Ground state of a quantum graph with two independent loops and three Dirichlet ends

The wires are AB, AC, BD, BE, CD, CE, AO, DO, EO of length 1. On each, the Hamiltonian is −d²/dx². At an end marked O, ψ = 0. At the vertices A to E, ψ is continuous and its outgoing slopes add up to zero. Bound the lowest level λ₁.

Bounds are rounded outwards (lower ones down, upper ones up), and the tabulated energies are rounded up. Gaps come from the printed bounds.

The total length is 9, and every point has two routes to O that share no wire, so rearrangement onto an interval gives λ₁ ≥ π²/81 ≥ 0.121.

The torsion function w solves −w″ = 1. Its vertex values, named after the vertices, obey Σ(own − neighbour's)/ℓ = Σℓ/2, summed over a vertex's wires, of lengths ℓ:

6A − 2B − 2C = 3
−2A + 6B − 2D − 2E = 3
−2A + 6C − 2D − 2E = 3
−2B − 2C + 6D = 3
−2B − 2C + 6E = 3

So (A, B, C, D, E) = (5, 6, 6, 5, 5)/2.

wire | ℓ | w, with x from the first end | maximum | ∫w | ∫w²
AB | 1 | 5/2 + x − x²/2 | 3 at B | 17/6 | 8.050
AC | 1 | 5/2 + x − x²/2 | 3 at C | 17/6 | 8.050
BD | 1 | 3 − x²/2 | 3 at B | 17/6 | 8.050
BE | 1 | 3 − x²/2 | 3 at B | 17/6 | 8.050
CD | 1 | 3 − x²/2 | 3 at C | 17/6 | 8.050
CE | 1 | 3 − x²/2 | 3 at C | 17/6 | 8.050
AO | 1 | 5/2 − 2x − x²/2 | 5/2 at A | 4/3 | 2.300
DO | 1 | 5/2 − 2x − x²/2 | 5/2 at D | 4/3 | 2.300
EO | 1 | 5/2 − 2x − x²/2 | 5/2 at E | 4/3 | 2.300

For a positive function, the least value of −w″/w is a lower bound (Barta), so λ₁ ≥ 1/max w ≥ 0.3333. As a trial state, w gives λ₁ ≤ ∫w/∫w² ≈ 21.00/55.20, at most 0.3805.

A bound on λ₂ comes from the trace of the Green function. Between vertices it is the inverse R of the conductance matrix, and 9R has the lower triangle

A: 5
B: 3 6
C: 3 3 6
D: 2 3 3 5
E: 2 3 3 2 5

Setting ψ = 0 at all vertices lowers no level, and reduces Σ1/λₙ by T = Σℓ(Rᵤᵤ + Rᵤᵥ + Rᵥᵥ)/3 = (14 + 14 + 14 + 14 + 14 + 14 + 5 + 5 + 5)/27 = 11/3. It leaves the lowest levels π² and π². So 1/λ₁ ≤ T + 1/π², or λ₁ ≥ 0.2653, and 1/λ₂ ≤ T + 2/π² − 1/0.3805, or λ₂ ≥ 0.805.

The energy of w is 21.00/55.20 ≈ 0.3804, and its variance is 9/55.20 − 0.3804² ≈ 0.0183. Temple's bound is 0.3804 − 0.0183/(0.805 − 0.3804), so λ₁ ≥ 0.3373, above Barta's 0.3333. Each further step solves −v″ = w and replaces w by v. The table gives its energy and variance, and Temple's bound both with λ₂ ≥ 0.805 and with λ₂ ≥ 2.46, which an exact count of levels proves.

step | upper | variance | lower, with 0.805 | with 2.46 | smaller gap/upper | time so far
1 | 0.3805 | 0.0183 | 0.3373 | 0.3716 | 2.3% | <1 ms
2 | 0.378820 | 2.95×10⁻⁵ | 0.378750 | 0.378805 | 0.0040% | 1 ms
3 | 0.3788152876 | 9.55×10⁻⁸ | 0.378815063 | 0.378815241 | 1.2×10⁻⁵% | 2 ms